Exactly solvable pieces for the spin-1/2 Heisenberg model on the line graph of the CdSO₄ net, J = (1, 1, 1)

Spins 1/2 sit on the infinite line graph of the CdSO₄ net (a site on each of its bonds, with two sites joined if those bonds meet). Its 3D cell has four sites (A1, A2, B1, B2), and B1(−1,0,0) is B1 shifted by (−1,0,0) cells. Each cell's twelve bonds form three symmetry classes:
class 1, J₁ = 1: A1–B1, A1–B1(−1,0,0), A1–B2(0,0,−1), A1–B2(−1,0,−1), A2–B1, A2–B1(0,1,0), A2–B2, A2–B2(0,1,0) (making a connected net)
class 2, J₂ = 1: A1–A1(1,0,0), A2–A2(0,1,0) (making chains)
class 3, J₃ = 1: B1–B2, B1–B2(0,0,−1) (making chains)
H = Σ J Sᵢ·Sⱼ counts each bond once, with ħ = 1. Bound the ground-state energy per site, e.

Decimal bounds are rounded outwards (lower ones down, upper ones up). Gaps and percentages come from the printed numbers.

Let cₖ be the mean of ⟨S·S⟩ over class k. The classes have 2, 1/2 and 1/2 bonds per site, so e = 2c₁ + (1/2)c₂ + (1/2)c₃. An operator inequality on a small piece, averaged over its symmetry copies, constrains c₁, c₂ and c₃ in any state. Minimizing e under such constraints gives a lower bound. A piece's sites are numbered as listed, and a sum of spins shares its letter with its quantum number.

Single bonds allow −3/4 ≤ c₁, c₂, c₃ ≤ 1/4, so e ≥ −9/4, with the optimum c = (−3/4, −3/4, −3/4).

Stars.
(a) On the six-arm star {A1, B1, A1(1,0,0), A1(−1,0,0), B1(−1,0,0), B2(0,0,−1), B2(−1,0,−1)}, K = S₂+…+S₇ and T = S₁+K give S₁·K = (1/2)T(T+1) − (1/2)K(K+1) − 3/8, with minimum −2 at (K, T) = (3, 5/2) (next −3/2 at (2, 3/2), then −1 at (1, 1/2)). Its bonds 1–2, 1–5, 1–6, 1–7 (class 1) and 1–3, 1–4 (class 2) give 4c₁ + 2c₂ ≥ −2, which the last optimum's −9/2 violates.
(b) The six-arm star {B1, A1, A2, B2, A1(1,0,0), A2(0,−1,0), B2(0,0,−1)} has the levels of (a). Its bonds 1–2, 1–3, 1–5, 1–6 (class 1) and 1–4, 1–7 (class 3) give 4c₁ + 2c₃ ≥ −2, which the last optimum's −9/2 violates.
By (a) and (b), e = (1/4)(4c₁ + 2c₂) + (1/4)(4c₁ + 2c₃) ≥ −1/2 − 1/2 = −1, now at c = (−1/4, −1/2, −1/2).

Simplices.
(c) On the triangle {A1, B1, A1(1,0,0)}, T = S₁+S₂+S₃ gives S₁·S₂ + S₁·S₃ + S₂·S₃ = (1/2)T(T+1) − 9/8, with minimum −3/4 at T = 1/2 (next 3/4 at 3/2). Its bonds 1–2, 2–3 (class 1) and 1–3 (class 2) give 2c₁ + c₂ ≥ −3/4, which the last optimum's −1 violates.
(d) The triangle {A2, B1, B2} has the levels of (c). Its bonds 1–2, 1–3 (class 1) and 2–3 (class 3) give 2c₁ + c₃ ≥ −3/4, which the last optimum's −1 violates.
By (c) and (d), e = (1/2)(2c₁ + c₂) + (1/2)(2c₁ + c₃) ≥ −3/8 − 3/8 = −3/4, now at c = (−1/8, −1/2, −1/2).

Complete multipartite pieces gain nothing, as c = (−1/8, −1/2, −1/2) still satisfies both inequalities kept for these pieces: 2c₁ + c₂ + c₃ ≥ −2, from equal weights on the square {A1, B1, A1(1,0,0), B2(0,0,−1)} (opposite corners first); and 4c₁ ≥ −2, from equal weights on the square {A1, A1(1,0,0), B1, B2(0,0,−1)} (opposite corners first).

Pieces with weighted inner bonds.
(e) On the 7-site piece {A1, B1, A1(1,0,0), B2(0,0,−1), A1(−1,0,0), B1(−1,0,0), B2(−1,0,−1)}, K = S₂+S₃+S₄, L = S₅+S₆+S₇, M = K+L and T = S₁+M give 3S₁·M + S₅·S₆ + S₅·S₇ + S₆·S₇ + S₂·S₃ + S₂·S₄ + S₃·S₄ = (3/2)T(T+1) − (3/2)M(M+1) + (1/2)L(L+1) + (1/2)K(K+1) − 27/8, with minimum −9/2 at (K, L, M, T) = (1/2, 1/2, 1, 1/2), (1/2, 3/2, 2, 3/2) and (3/2, 3/2, 3, 5/2) (next −3 at (1/2, 3/2, 1, 1/2) and (3/2, 3/2, 2, 3/2)), up to swapping like groups of sites. Its eight class-1, two class-2 and two class-3 bonds, counted with their weights, give 16c₁ + 6c₂ + 2c₃ ≥ −9/2, which the last optimum's −6 violates.
(f) The 7-site piece {B1, A1, A1(1,0,0), B2(0,0,−1), A2, B2, A2(0,−1,0)} has the levels of (e). Its eight class-1, two class-2 and two class-3 bonds, counted with their weights, give 16c₁ + 2c₂ + 6c₃ ≥ −9/2, which the last optimum's −6 violates.
By (e) and (f), e = (1/16)(16c₁ + 6c₂ + 2c₃) + (1/16)(16c₁ + 2c₂ + 6c₃) ≥ −9/32 − 9/32 = −9/16, now at c = (−11/32, 1/8, 1/8).

Trial states give upper bounds.
Put B1 and B2 down and A1 and A2 up in every cell. Then 8 of 8, 0 of 2 and 0 of 2 bonds are antiparallel, so c = (−1/4, 1/4, 1/4) and e ≤ −1/4 = −0.25.
On each antiparallel bond, with i up and j down, now apply exp(−2iθ SˣᵢSʸⱼ), and write s = sin θ, u = cos θ. These gates commute, and a partner of spin S shortens a site's mean spin by u^(2S). Summing 2S over a site's partners gives m = 4. With g = uᵐ⁻¹, a gated bond's ⟨S·S⟩ is multiplied by gᵢgⱼ + s(gᵢ + gⱼ), and any other's by u^(2S) for each partner that its ends don't share:
  c₁ = −(1/4)u⁶ − (1/2)su³
  c₂ = (1/4)u⁴
  c₃ = (1/4)u⁴
At s = 0.34, c ≈ (−0.3143, 0.1955, 0.1955) and e ≤ −0.4331.
Or isolate the bonds {A1, B1} and {A2, B2}, repeated in every cell. Rotation-averaged ground states make all other bonds vanish. So e ≤ (−2 × 3/4)/4 = −3/8 = −0.375.

Each row keeps the pieces above it, except in the last column. Gaps run from the exact fractions above to the −0.4331 of the gated state, relative to its magnitude.
pieces added | inequalities kept for these pieces (the strongest for each left side) | e ≥ | gap | e ≥ from these and single bonds
single bonds | 6 | −2.2500 | 420% | −2.2500
stars | 11 | −1.0000 | 131% | −1.0000
simplices | 3 | −0.7500 | 73% | −0.7500
complete multipartite pieces | 2 | −0.7500 | 73% | −1.5000
pieces with weighted inner bonds | 72 | −0.5625 | 30% | −0.5625
The last column also rests on:
  for complete multipartite pieces, e = (1/2)(2c₁ + c₂ + c₃) + (1/4)(4c₁) ≥ −1 − 1/2 = −3/2
Of the inequalities kept in all rows together, 80 aren't printed above, as no bound in the table needs them.

So −0.5625 ≤ e ≤ −0.4331. The gated state leaves slack 1.0352 in (e) and 1.0352 in (f). Multiplied by 1/16 and 1/16, that is 50% and 50% of the gap of 0.1294. With e ≤ −0.4331, single bonds and the lettered inequalities force −0.407 ≤ c₁ ≤ 0.159.

Varying J₂ alone also uses:
  8c₁ + 2c₃ ≥ −5/2, from weights 2 (1–2, 1–3, 1–4, 1–5) and 1 (2–3, 4–5) on the bow tie {A1, B1, B2(0,0,−1), B1(−1,0,0), B2(−1,0,−1)}
  8c₁ + 6c₂ + c₃ ≥ −15/4, from weights 3 (1–2, 1–3, 1–4, 1–5) and 1 (3–4, 3–5, 4–5) on the 5-site piece {A1, A1(−1,0,0), B1, A1(1,0,0), B2(0,0,−1)}
  8c₁ + c₂ + 6c₃ ≥ −15/4, from weights 3 (1–2, 1–3, 1–4, 1–5) and 1 (3–4, 3–5, 4–5) on the 5-site piece {B1, B2, A1, A1(1,0,0), B2(0,0,−1)}
The bound is then a broken line:
J₂ | optimal c | e ≥
0 to 1 | (−11/32, 1/8, 1/8) | −5/8 + (1/16)J₂
1 to 2 | (−1/32, −1/2, −1/2) | −5/16 − (1/4)J₂